Driven two-mode Jaynes–Cummings model: third level of a sector

A doublet (σz = ±1, σ₊ = σ₋† = |↑⟩⟨↓|) couples to untruncated oscillators a and b. In units of a's quantum,
H = a†a + 1.5b†b + 0.5σz + 0.25(abσ₊ + a†b†σ₋) + 1.5(σ₊ + σ₋).
Enclose the third-lowest eigenvalue E among the states that H connects to |1,0,↓⟩ (one quantum in a, none in b).

Bounds are rounded outwards (lower ones down, upper ones up). Gaps come from the printed numbers.

abσ₊ annihilates |1,0,↓⟩, and σ₊ and a†b†σ₋ alternately generate |1,0,↓⟩, |1,0,↑⟩, |2,1,↓⟩, |2,1,↑⟩, |3,2,↓⟩, …. In this chain d(n) = ⟨n|H|n⟩ and β(n) = ⟨n−1|H|n⟩², counting sites from 0.
|j+1,j,↓⟩: d(2j) = (j+1) + 1.5j − 0.5 = 2.5j + 0.5, β(2j) = 0.0625j(j+1).
|j+1,j,↑⟩: d(2j+1) = (j+1) + 1.5j + 0.5 = 2.5j + 1.5, β(2j+1) = 2.25.
Thus d = 0.5, 1.5, 3, 4, 5.5, 6.5, 8, 9, … and β = 0, 2.25, 0.125, 2.25, 0.375, 2.25, 0.75, 2.25, ….

For any weight q > 0, a link can lower the energy by at most qψ(n)² + (β/q)ψ(n−1)², by a completed square. So H ≥ diag R, with R(n) = d(n) − q(n) − β(n+1)/q(n+1) and q(0) = 0. For the tail, q(2j) = 0.625(j+1) and q(2j+1) = 3 give, for n ≥ 1,
R(2j) = 2.5j + 0.5 − 0.625(j+1) − 0.75 = 1.875j − 0.875,
R(2j+1) = 2.5j + 1.5 − 3 − 0.1(j+1) = 2.4j − 1.6.
Beyond site 5, R(n) ≥ R(6) = 4.75 ≥ x = 2.635, so there the pivots of H − x, eliminated inwards by p(n) = d(n) − x − β(n+1)/p(n+1), are at least q(n). From q(6) = 2.5, rounding down:
p(5): 3.865 − 0.75/2.5 → 3.565
p(4): 2.865 − 2.25/3.565 → 2.233
p(3): 1.365 − 0.375/2.233 → 1.197
p(2): 0.365 − 2.25/1.197 → −1.515
p(1): −1.135 + 0.125/1.515 → −1.053
p(0): −2.135 + 2.25/1.053 → 0.001
With two negative pivots, Sylvester's law of inertia allows at most two levels below x, so E ≥ 2.635.

Cutting the chain after site 5 can only raise each level (Ritz). At x = 2.637, rounding up:
p(5): 3.863 → 3.863
p(4): 2.863 − 2.25/3.863 → 2.281
p(3): 1.363 − 0.375/2.281 → 1.199
p(2): 0.363 − 2.25/1.199 → −1.513
p(1): −1.137 + 0.125/1.513 → −1.054
p(0): −2.137 + 2.25/1.054 → −0.002
Three are negative, so E < 2.637.

Likewise, with more digits and enough sites to converge, for levels 1 to 4:
level | uncoupled | lower | upper
1 | 0.5 | −0.5951 | −0.5950
2 | 1.5 | 1.8192 | 1.8193
3 | 3 | 2.6359 | 2.6360
4 | 4 | 4.2017 | 4.2018
Levels 2 and 3 stay at least 0.816 apart.

Levels 2 to 4 have the mean spacing D ≈ 1.19. Each row is a separate certificate, whose pivots keep more digits than the worked ones.
last site kept | lower (pivots) | upper (chain cut there) | gap/D | time
2 | 0.80 (tail) | 3.16 | 2.0 | 3 ms
3 | 2.634 | 2.645 | 0.0092 | 3 ms
4 | 2.6353 | 2.6378 | 0.0021 | 3 ms
5 | 2.63585 | 2.63605 | 1.7e-4 | 3 ms
7 | 2.63595164 | 2.63595209 | 3.8e-7 | 4 ms
8 | 2.635951900 | 2.635951920 | 1.7e-8 | 3 ms
(tail): set by the least R further out.

The uncertified eigenvector's largest weights are 61.0% on |1,0,↑⟩, 30.1% on |1,0,↓⟩ and 5.2% on |2,1,↑⟩, with ⟨a†a⟩ ≈ 1.09, ⟨b†b⟩ ≈ 0.0943 and ⟨σz⟩ ≈ 0.325.